Blume–Capel model on the simple cubic lattice, with J₁, J₂, J₄, h and D

The infinite simple cubic lattice consists of the integer points (x, y, z), with metric R² = x² + y² + z². Each site has a spin S = 0 or ±1, and H = Σ J SᵢSⱼ + Σ D Sᵢ² − Σ h Sᵢ, counting each pair once, with couplings labelled by symmetry class.

class | R² | example | pairs per site
1 | 1 | (0,0,0) to (1,0,0) | 3
2 | 2 | (0,0,0) to (1,1,0) | 6
4 | 4 | (0,0,0) to (2,0,0) | 3

Bound the ground-state energy per site, E₀, for (J₁, J₂, J₄, h, D) = (5, 3, 3, 33, 20), (−6, 3, 1, 6, 9), (3, 1, 1, 25, 1), (5, 2, 1, 52, 1), (5, 4, 1, 43, 11), (4, 2, 1, 31, 10) and (−3, 1, 1, 6, 8).

With spatial averages M = ⟨S⟩, Q = ⟨S²⟩ and C = ⟨SᵢSⱼ⟩, the energy per site is E = 3J₁C₁ + 6J₂C₂ + 3J₄C₄ − hM + DQ. An inequality that holds in every state of a small cluster can be averaged over all the cluster's symmetry images. That makes it a linear constraint on these moments in any configuration, periodic or not. Below, a, b, c, … are the values on a cluster's sites, in order, and brackets give the classes of their pairs. Each step adds a constraint that the last optimum violates, and minimizes E again. The steps were picked from a wider search, with the final certificate known.

For (5, 3, 3, 33, 20), E = −33M + 20Q + 15C₁ + 18C₂ + 9C₄. Term by term, E ≥ −75 at the moments (M, Q, C₁, C₂, C₄) = (1, 0, −1, −1, −1).
On the site a (0,0,0), the integer N = a has ⟨N⟩ = M and ⟨N²⟩ = Q, so N(N−1) ≥ 0 gives L₁ = −M + Q ≥ 0. It was −1 at the last optimum; now linear programming gives E ≥ −55 at (1, 1, −1, −1, −1).
On (0,0,0), (1,1,0) [in class 2], (a+b)(a+b−1) ≥ 0 gives L₂ = −M + Q + C₂ ≥ 0. It was −1; now E ≥ −37 at (1, 1, −1, 0, −1).
On (0,0,0), (1,0,0) [in class 1], (a+b)(a+b−1) ≥ 0 gives L₃ = −M + Q + C₁ ≥ 0. It was −1; now E ≥ −22 at (1, 1, 0, 0, −1).
On (0,0,0), (2,0,0) [in class 4], (a+b)(a+b−1) ≥ 0 gives L₄ = −M + Q + C₄ ≥ 0. It was −1, but (0, 1, −1, −1, −1) still reaches −22.
On the 6-site cluster a (0,−1,0), b (−1,0,0), c (0,0,0), d (1,0,0), e (0,1,0), f (0,0,1) [ac, bc, cd, ce, cf in class 1; ab, ad, af, be, bf, de, df, ef in 2; ae, bd in 4], N = a+b+c+d+e+f has ⟨N⟩ = 6M and ⟨N²⟩ = 6Q + 10C₁ + 16C₂ + 4C₄, so (N−1)(N−2) ≥ 0 gives L₅ = 1 − 9M + 3Q + 5C₁ + 8C₂ + 2C₄ ≥ 0. It was −11; now E ≥ −13/6 at (1/6, 1/6, 0, 0, 0).
On the centred octahedron a (0,0,−1), b (0,−1,0), c (−1,0,0), d (0,0,0), e (1,0,0), f (0,1,0), g (0,0,1) [ad, bd, cd, de, df, dg in 1; ab, ac, ae, af, bc, be, bg, cf, cg, ef, eg, fg in 2; ag, bf, ce in 4], N = a+b+c+2d+e+f+g has ⟨N⟩ = 8M and ⟨N²⟩ = 10Q + 24C₁ + 24C₂ + 6C₄, so (N−1)(N−2) ≥ 0 gives L₆ = 1 − 12M + 5Q + 12C₁ + 12C₂ + 3C₄ ≥ 0. It was −1/6; now E ≥ −17/8 at (1/4, 1/4, 0, 1/16, 0).
The certificate is E + 17/8 = 6L₁ + (21/8)L₃ + (9/2)L₄ + (15/8)L₅ + (1/4)L₆, in which no term is negative. From above, a search of periodic cells suggests S = +1 at (0,0,0), (2,1,0), (1,2,0), (1,0,1), (3,1,1), (0,2,1), (1,1,2), (0,1,3); otherwise S = 0, with periods (2,2,2), (2,−2,2), (−2,2,2) (32-site cell). Per cell SᵢSⱼ sums to 0 over 96, 12 over 192 and 0 over 96 pairs, which matches the optimum, so E₀ = −17/8.
Relative to the ordering energy (a uniformly random configuration’s energy minus this one’s), 40/3 + 17/8 = 371/24, the gap went 471%, 342%, 226%, 129%, 129%, 0.27%, 0, and dropping one constraint reopens it to 11% (L₁), 5.7% (L₃), 29% (L₄), 22% (L₅) or 0.27% (L₆). The simpler choice of S = +1 where x + 2y − z ≡ 0 mod 5; otherwise S = 0 (5-site cell) has moments (1/5, 1/5, 0, 1/30, 0), so the certificate's nonzero term is L₅ = 1/15, and it lies (15/8)·(1/15) = 1/8 above the lower bound.

For (−6, 3, 1, 6, 9), E = −6M + 9Q − 18C₁ + 18C₂ + 3C₄. With L₁ to L₆, E ≥ −33 at (−1, 0, 1, −1, −1).
On the sites of L₄, (a+b)(a+b+1) ≥ 0 gives L₇ = M + Q + C₄ ≥ 0. It was −2; now E ≥ −297/10 at (−1/10, 9/10, 1, −1, −4/5).
On the tetrahedron a (0,0,0), b (1,0,0), c (0,1,0), d (0,0,1) [ab, ac, ad in 1; bc, bd, cd in 2], N = b+c+d−a has ⟨N⟩ = 2M and ⟨N²⟩ = 4Q − 6C₁ + 6C₂, so N(N−1) ≥ 0 gives L₈ = −M + 2Q − 3C₁ + 3C₂ ≥ 0. It was −41/10; now E ≥ −6 at (0, 1, 1, 1/3, −1).
On the sites of L₆, N = a+b+c−2d+e+f+g has ⟨N⟩ = 4M and ⟨N²⟩ = 10Q − 24C₁ + 24C₂ + 6C₄, so N(N−1) ≥ 0 gives L₉ = −2M + 5Q − 12C₁ + 12C₂ + 3C₄ ≥ 0. It was −6; now E ≥ −2 at (1, 1, 1, 2/3, 1/3).
On the sites of L₆, N = a+b+c−2d+e+f+g has ⟨N⟩ = 4M and ⟨N²⟩ = 10Q − 24C₁ + 24C₂ + 6C₄, so (N−1)(N−2) ≥ 0 gives L₁₀ = 1 − 6M + 5Q − 12C₁ + 12C₂ + 3C₄ ≥ 0. It was −3; now E ≥ −1/2 at (1/4, 1/4, 1, 11/12, 1/12).
The certificate is E + 1/2 = 2L₈ + (1/2)L₉ + (1/2)L₁₀. Take S = +1 at (0,0,0), (0,0,3); otherwise S = 0, with periods (1,0,0), (0,2,2), (0,2,−2) (8-site cell). Per cell SᵢSⱼ sums to 3 over 24, 2 over 48 and 2 over 24 pairs, and the moments are (1/4, 1/4, 1/8, 1/24, 1/12), so E₀ = −1/2.
Relative to the ordering energy, 6 + 1/2 = 13/2, the gap went 500%, 449%, 85%, 23%, 0, and dropping one constraint reopens it to 21% (L₈), 38% (L₉) or 23% (L₁₀). The simpler choice of S = 0 everywhere has moments (0, 0, 0, 0, 0), so the certificate's nonzero term is L₁₀ = 1, and it lies (1/2)·1 = 1/2 above the lower bound.

For (3, 1, 1, 25, 1), E = −25M + Q + 9C₁ + 6C₂ + 3C₄. With L₁ to L₁₀, E ≥ −81/4 at (1, 1, 0, 5/8, 0).
On the sites of L₃, −a − b + ab ≥ −1 in all 3² states, so L₁₁ = 1 − 2M + C₁ ≥ 0. It was −1; now E ≥ −265/21 at (13/21, 1, 5/21, 1/7, −8/21).
On the sites of L₄, −a − b + ab ≥ −1 in all 3² states, so L₁₂ = 1 − 2M + C₄ ≥ 0. It was −13/21; now E ≥ −491/42 at (13/21, 1, 5/21, −1/84, 5/21).
On a (0,−1,0), b (−1,0,0), c (0,0,0), d (1,0,0), e (0,1,0), f (0,0,1), add these lines, whose means follow the arrows:
  −3(a + b + c + d + e + f) → −18M
  ac + bc + cd + ce + cf → 5C₁
  ab + ad + af + be + bf + de + df + ef → 8C₂
  ae + bd → 2C₄
Over 3⁶ states the least sum is −7, so L₁₃ = 7 − 18M + 5C₁ + 8C₂ + 2C₄ ≥ 0. It was −18/7; now E ≥ −21/2 at (1/2, 1/2, 0, 1/4, 0).
On the sites of L₆, N = a+b+c+2d+e+f+g has ⟨N⟩ = 8M and ⟨N²⟩ = 10Q + 24C₁ + 24C₂ + 6C₄, so (N−3)(N−4) ≥ 0 gives L₁₄ = 6 − 28M + 5Q + 12C₁ + 12C₂ + 3C₄ ≥ 0. It was −5/2; now E ≥ −10 at (1/2, 1, 0, 1/4, 0).
The certificate is E + 10 = (33/8)L₁₁ + (3/2)L₁₂ + (3/8)L₁₃ + (1/4)L₁₄ + (1/4)(1 − Q). Take S = −1 at (0,0,0), (2,1,0), (1,2,0), (1,0,1), (3,1,1), (0,2,1), (1,1,2), (0,1,3); otherwise S = +1, with periods (2,2,2), (2,−2,2), (−2,2,2) (32-site cell). Per cell SᵢSⱼ sums to 0 over 96, 48 over 192 and 0 over 96 pairs, which matches the optimum, so E₀ = −10.
Relative to the ordering energy, 2/3 + 10 = 32/3, the gap went 96%, 25%, 16%, 4.7%, 0, and dropping one constraint reopens it to 32% (L₁₁), 7.0% (L₁₂), 4.3% (L₁₃) or 4.7% (L₁₄). As C₂ = 1/4 − (29/32)L₁₁ − (1/4)L₁₂ + (1/32)L₁₃ + (1/16)L₁₄ + (5/16)(1 − Q), any configuration within ε of E₀ has 1/4 − (29/132)ε ≤ C₂ ≤ 1/4 + (5/4)ε.

For (5, 2, 1, 52, 1), E = −52M + Q + 15C₁ + 12C₂ + 3C₄. With L₁ to L₁₄, E ≥ −76/3 at (5/6, 1, 2/3, 1/3, 1).
On the sites of L₂, −a − b + ab ≥ −1 in all 3² states, so L₁₅ = 1 − 2M + C₂ ≥ 0. It was −1/3; now E ≥ −359/15 at (2/3, 11/15, 1/3, 1/3, 1/3).
On the sites of L₆, N = a+b+c+d+e+f+g has ⟨N⟩ = 7M and ⟨N²⟩ = 7Q + 12C₁ + 24C₂ + 6C₄, so (N−4)(N−5) ≥ 0 gives L₁₆ = 20 − 63M + 7Q + 12C₁ + 24C₂ + 6C₄ ≥ 0. It was −43/15; now E ≥ −163/7 at (5/7, 1, 3/7, 3/7, 3/7).
The certificate is E + 163/7 = (73/7)L₁₁ + (5/7)L₁₂ + (20/7)L₁₅ + (8/21)L₁₆ + (5/3)(1 − Q). Take S = −1 where 3x + y + 2z ≡ 0 mod 7; otherwise S = +1 (7-site cell). Per cell SᵢSⱼ sums to 9 over 21, 18 over 42 and 9 over 21 pairs, which matches the optimum, so E₀ = −163/7.
Relative to the ordering energy, 2/3 + 163/7 = 503/21, the gap went 8.5%, 2.7%, 0, and dropping one constraint reopens it to 35% (L₁₁), 3.0% (L₁₂), 3.0% (L₁₅) or 2.7% (L₁₆). As C₂ = 3/7 − (8/7)L₁₁ − (4/7)L₁₂ − (9/7)L₁₅ + (2/21)L₁₆ + (2/3)(1 − Q), any configuration within ε of E₀ has 3/7 − (4/5)ε ≤ C₂ ≤ 3/7 + (2/5)ε.

For (5, 4, 1, 43, 11), E = −43M + 11Q + 15C₁ + 24C₂ + 3C₄. With L₁ to L₁₆, E ≥ −816/79 at (27/79, 45/79, 3/79, −18/79, 1).
On the square a (0,0,0), b (1,0,0), c (0,1,0), d (1,1,0) [ab, ac, bd, cd in 1; ad, bc in 2], N = a+b+c+d has ⟨N⟩ = 4M and ⟨N²⟩ = 4Q + 8C₁ + 4C₂, so (N−1)(N−2) ≥ 0 gives L₁₇ = 1 − 6M + 2Q + 4C₁ + 2C₂ ≥ 0. It was −17/79; now E ≥ −72/7 at (5/14, 5/7, 1/14, −2/7, 1).
On the regular tetrahedron a (0,0,0), b (1,1,0), c (1,0,1), d (0,1,1) [all pairs in class 2], N = a+b+c+d has ⟨N⟩ = 4M and ⟨N²⟩ = 4Q + 12C₂, so (N−1)(N−2) ≥ 0 gives L₁₈ = 1 − 6M + 2Q + 6C₂ ≥ 0. It was −10/7; now E ≥ −359/44 at (15/44, 15/44, 2/33, 2/33, 17/132).
On the sites of L₆, N = a+b+c+d+e+f+g has ⟨N⟩ = 7M and ⟨N²⟩ = 7Q + 12C₁ + 24C₂ + 6C₄, so (N−2)(N−3) ≥ 0 gives L₁₉ = 6 − 35M + 7Q + 12C₁ + 24C₂ + 6C₄ ≥ 0. It was −13/22; now E ≥ −81/10 at (2/5, 2/5, 1/10, 1/10, 4/15).
The certificate is E + 81/10 = (9/10)L₁ + (4/5)L₁₄ + (21/20)L₁₇ + (33/20)L₁₈ + (1/10)L₁₉. Take S = +1 where 4x + 5y − z ≡ 0, 2, 4, 7 mod 10; otherwise S = 0 (10-site cell). Per cell SᵢSⱼ sums to 3 over 30, 6 over 60 and 8 over 30 pairs, which matches the optimum, so E₀ = −81/10.
Relative to the ordering energy, 22/3 + 81/10 = 463/30, the gap went 14%, 14%, 0.38%, 0, and dropping one constraint reopens it to 0.97% (L₁), 2.6% (L₁₄), 2.7% (L₁₇), 9.3% (L₁₈) or 0.38% (L₁₉). For general couplings the multipliers are (23J₄ + h + 9D − 12J₁ − 24J₂)/10 on L₁, (h − 2J₁ − 4J₂ − 2J₄ − D)/5 on L₁₄, (27J₁ + 24J₂ − 18J₄ − 6h + 6D)/20 on L₁₇, (12J₂ + 2h − 9J₁ − 34J₄ − 2D)/20 on L₁₈ and (2J₁ + 4J₂ + 7J₄ − h + D)/10 on L₁₉. Varying D alone, the proof holds for 10 ≤ D ≤ 15. Below 10 the structure is beaten by S = −1 at (0,0,0); otherwise S = +1, with periods (1,1,1), (1,−1,1), (−1,1,1) (4-site cell), with moments (1/2, 1, 0, 0, 1).

For (4, 2, 1, 31, 10), E = −31M + 10Q + 12C₁ + 12C₂ + 3C₄. With L₁ to L₁₉, E ≥ −90/17 at (6/17, 6/17, 1/34, 5/34, 0).
On the sites of L₆, N = a+b+c+2d+e+f+g has ⟨N⟩ = 8M and ⟨N²⟩ = 10Q + 24C₁ + 24C₂ + 6C₄, so (N−2)(N−3) ≥ 0 gives L₂₀ = 3 − 20M + 5Q + 12C₁ + 12C₂ + 3C₄ ≥ 0. It was −3/17; now E ≥ −21/4 at (3/8, 3/8, 1/32, 3/16, 0).
The certificate is E + 21/4 = 5L₁ + (3/4)L₁₄ + (1/4)L₂₀. Take S = +1 at (0,0,0), (2,1,0), (1,2,0), (2,0,1), (0,1,1), (1,0,2); otherwise S = 0, with periods (1,1,1), (−1,3,−1), (−1,−1,3) (16-site cell). Per cell SᵢSⱼ sums to 3 over 48, 12 over 96 and 6 over 48 pairs, and the moments are (3/8, 3/8, 1/16, 1/8, 1/8), so E₀ = −21/4.
Relative to the ordering energy, 20/3 + 21/4 = 143/12, the gap went 0.37%, 0, and dropping one constraint reopens it to 9.3% (L₁), 4.9% (L₁₄) or 0.37% (L₂₀). The simpler choice of S = +1 where 4x + 5y − z ≡ 0, 2, 4, 7 mod 10; otherwise S = 0 (10-site cell) has moments (2/5, 2/5, 1/10, 1/10, 4/15), so the certificate's nonzero term is L₂₀ = 1/5, and it lies (1/4)·(1/5) = 1/20 above the lower bound.

For (−3, 1, 1, 6, 8), E = −6M + 8Q − 9C₁ + 6C₂ + 3C₄. With L₁ to L₂₀, E ≥ −3 at (0, 0, 1, 1, 0).
On the sites of L₃, (a−b)(a−b−1) ≥ 0 gives L₂₁ = Q − C₁ ≥ 0. It was −1; now E ≥ −3/4 at (1/2, 1/2, 1/2, 11/24, 0).
On (0,0,0), (1,0,0), (2,0,0) [ab, bc in 1; ac in 4], (a−b+c)(a−b+c−1) ≥ 0 gives L₂₂ = −M + 3Q − 4C₁ + 2C₄ ≥ 0. It was −1; now E ≥ −1/4 at (1/4, 1/4, 1/6, 1/12, 1/12).
The certificate is E + 1/4 = (13/4)L₁ + (1/4)L₉ + (1/4)L₁₀ + (3/4)L₂₂. Take S = +1 at (0,0,0), (3,0,0), (0,3,0), (1,1,1), (2,1,1), (1,2,1), (1,1,2), (0,0,3); otherwise S = 0, with periods (2,2,2), (2,−2,2), (−2,2,2) (32-site cell). Per cell SᵢSⱼ sums to 12 over 96, 12 over 192 and 0 over 96 pairs, and the moments are (1/4, 1/4, 1/8, 1/16, 0), so E₀ = −1/4.
Relative to the ordering energy, 16/3 + 1/4 = 67/12, the gap went 49%, 9.0%, 0, and dropping one constraint reopens it to 6.7% (L₁), 0.90% (L₉), 4.5% (L₁₀) or 9.0% (L₂₂). The simpler choice of S = +1 at (0,0,0), (0,0,3); otherwise S = 0, with periods (1,0,0), (0,2,2), (0,2,−2) (8-site cell) has moments (1/4, 1/4, 1/8, 1/24, 1/12), so the certificate's nonzero term is L₂₂ = 1/6, and it lies (3/4)·(1/6) = 1/8 above the lower bound.

The searches whose results were kept took 1 s.